Proving the ground-state spin of a seven-site cluster with nine bonds as a site energy varies

The seven sites have one orbital each, and the nine bonds are 1–2–3–4–5, 1–7, 2–4, 2–5, 2–7 and 4–6. The Hamiltonian is H = −Σ tᵢⱼhᵢⱼ + U Σ nᵢ↑nᵢ↓, where hᵢⱼ = Σσ (c†ᵢσ cⱼσ + h.c.) hops along a bond. The hopping tᵢⱼ is 2 on 3–4 and 4–5, and 1 on the other bonds, with U = 4.

Let H(λ) be this Hamiltonian with the energy of site 4 raised by λ. E(S) is the finite model's lowest energy with seven electrons and total spin S. Which spin is lowest at each point of 0.5 ≤ λ ≤ 4?

Lower bounds are rounded down, intervals where the spin is proved are rounded inwards, and those that contain a crossing outwards. Percentages come from the printed intervals.

Values on a grid prove nothing in between, but each E is a minimum of functions linear in λ, and so is concave. It therefore lies above the chord through any two lower bounds, between their points, and below the straight line ⟨H(λ)⟩ of any one trial state, whose slope is that state's occupation of the shifted sites. The lower bounds below come from verified Cholesky factorizations (the numbers of multiplets are 784 for S = 1/2 and 392 for S = 3/2; 1.1 s in all), and the lines from the lowest state at each point, rounded upwards.

λ | E(1/2) ≥ | line above E(1/2) | E(3/2) ≥ | line above E(3/2) | other spins ≥
0.5 | −5.3168 | −5.7962 + 0.959λ | −5.3412 | −5.7939 + 0.9056λ | −3.9581
1 | −4.8845 | −5.721 + 0.8367λ | −4.9011 | −5.7558 + 0.8549λ | −3.5259
1.5 | −4.4792 | −5.6554 + 0.7842λ | −4.4866 | −5.6913 + 0.8033λ | −3.1207
1.8 | −4.2487 | −5.6031 + 0.7526λ | −4.2503 | −5.6397 + 0.772λ | −2.8905
2 | −4.1003 | −5.563 + 0.7314λ | −4.0980 | −5.5999 + 0.751λ | −2.7426
2.5 | −3.7478 | −5.4444 + 0.6787λ | −3.7356 | −5.4815 + 0.6984λ | −2.3916
3 | −3.4216 | −5.301 + 0.6266λ | −3.3996 | −5.3373 + 0.646λ | −2.0677
4 | −2.8458 | −4.9504 + 0.5262λ | −2.8051 | −4.9805 + 0.5439λ | −1.4992

The lines above E(1/2) from λ = 3 and 4 meet at λ ≈ 3.492, at a height of −3.1129. The nearest rival chord, under E(3/2), is at −3.1071 there and clears both ends too, so S = 1/2 on that whole interval. Between λ = 1.8 and 2, the chord under E(1/2) minus the line −5.6397 + 0.772λ above E(3/2) goes from 0.0014 to −0.0046, which gives S = 3/2 from 1.8 up to 1.84. Between λ = 2 and 1.8, the chord under E(3/2) minus the line −5.563 + 0.7314λ above E(1/2) goes from 0.0022 to −0.00382, which gives S = 1/2 from 2 down to 1.93. The points were chosen one at a time, each near the middle of a long stretch that was still open. Using every interval's chords and the lines from its two ends, they decide this much:

point added | proved | share of the range left open
0.5 and 4 | S = 3/2 on (0.5, 0.62); S = 1/2 on (3.8, 4) | 91%
2 | S = 3/2 on (0.5, 0.75); S = 1/2 on (1.98, 2.02) and (3.67, 4) | 82%
3 | S = 3/2 on (0.5, 0.75); S = 1/2 on (1.98, 2.06) and (2.7, 4) | 53%
1.5 | S = 3/2 on (0.5, 0.85) and (1.3, 1.65); S = 1/2 on (1.96, 2.06) and (2.7, 4) | 40%
2.5 | S = 3/2 on (0.5, 0.85) and (1.3, 1.65); S = 1/2 on (1.96, 4) | 22%
1 | S = 3/2 on (0.5, 1.65); S = 1/2 on (1.96, 4) | 8.9%
1.8 | S = 3/2 on (0.5, 1.84); S = 1/2 on (1.93, 4) | 2.6%

The quartet and the doublet cross somewhere in 1.84 ≤ λ ≤ 1.93. At λ = 1.8 their lines' slopes are 0.772 and 0.7526, so raising λ favours the doublet.